Rydberg blockade on a 16-site patch of the square lattice, at detuning Δ = 2

16 atoms sit on a square grid of spacing 1 (dots are empty):
  .  1  2  .
  .  3  4  .
  5  6  7  8
  9 10 11 12
  . 13 14  .
  . 15 16  .
A radius of 1.6 blockades 40 pairs. No such pair may be doubly excited. In units of half the Rabi frequency, H = −Σ σˣᵢ − Δk on the allowed configurations, where k counts excited atoms and Δ = 2. Bound the lowest energy E₀.

Bounds, including those on Hψ/ψ, ⟨k⟩ and the cliques' levels, are rounded outwards (lower ones down, upper ones up). Widths come from the printed bounds.

Keeping the blockade only inside the cliques {1,2,3,4}, {5,6,9,10}, {7,8,11,12}, {13,14,15,16} enlarges the space, which can only lower the energy. Each clique is then a superatom whose drive grows as √size, with lowest level −(2 + √(4 + 4×4))/2 > −3.237, so E₀ ≥ −4×3.237 = −12.948.

Off-diagonal elements are ≤ 0, so E₀ ≥ min Hψ/ψ for any ψ > 0 (Barta). The N(k) configurations with k excitations leave at most F(k) atoms free to be excited. Take ψ = 0.81ᵏ. Then Hψ/ψ (last column) is lowest for an excited set that leaves the most free:
k | N | such a set | its free atoms | F | −k/0.81 − 2k − 0.81F ≥
0 | 1 | {} | {1…16} | 16 | −12.96
1 | 16 | {1} | {5…16} | 12 | −12.96
2 | 80 | {1,5} | {7,8,11…16} | 8 | −12.95
3 | 148 | {1,5,7} | {13,14,15,16} | 4 | −12.95
4 | 90 | {1,5,7,13} | {} | 0 | −12.94
So this ψ gives E₀ ≥ −12.96. From above, ψ = 1ᵏ weights the rows by N×1ᵏ ≈ 1, 16, 80, 148, 90. The unrounded weights give ⟨k⟩ ≥ 2.925, so E₀ ≤ −(2 + 2/1)⟨k⟩ ≤ −11.70.

Now let ψ be any function of k. Barta gives E₀ ≥ −12.95 if every ratio r(k) = ψ(k+1)/ψ(k) has F(k)r(k) ≤ 12.95 − 2k − k/r(k−1). Rounding each down:
  r(0) = 12.95/16 → 0.809
  r(1) = (12.95 − 2 − 1/0.809)/12 → 0.809
  r(2) = (12.95 − 4 − 2/0.809)/8 → 0.809
  r(3) = (12.95 − 6 − 3/0.809)/4 → 0.81
and finally 12.95 − 8 − 4/0.81 ≈ 0.012 ≥ 0. This is a tridiagonal eigenproblem with squared off-diagonals (k+1)F(k) = 16, 24, 24, 16. Rayleigh's upper bound replaces F(k) by its mean (k+1)N(k+1)/N(k), giving 16, 2²×80/16 ≈ 20.0, 3²×148/80 ≈ 16.7, 4²×90/148 ≈ 9.73.

Barta's and Rayleigh's bounds, each optimized separately, with parameters counted after symmetry and widths relative to the 4.0461 that driving provably gains below −8:
  ψ(k), from the two tridiagonal eigenvalues (4 parameters): [−12.9443, −11.7287], 30%
  a factor per excited atom (4 parameters): [−12.9443, −11.9856], 24%
  × a function of k (7 parameters): [−12.8493, −11.9899], 21%
  × a factor per free atom (10 parameters): [−12.2268, −12.0425], 4.6%
  × pair factors at distance 2 in the blockade graph (18 parameters): [−12.1568, −12.0439], 2.8%
  eigenvector (all 335 configurations): [−12.0462, −12.0461]

Elsewhere ψ(k) gives [−3.32, −3.12] at Δ = −4, [−8.01, −7.07] at Δ = 0 and [−80.80, −80.48] at Δ = 20. For large Δ the ends approach −4Δ − 16/Δ and −4Δ − 9.73/Δ.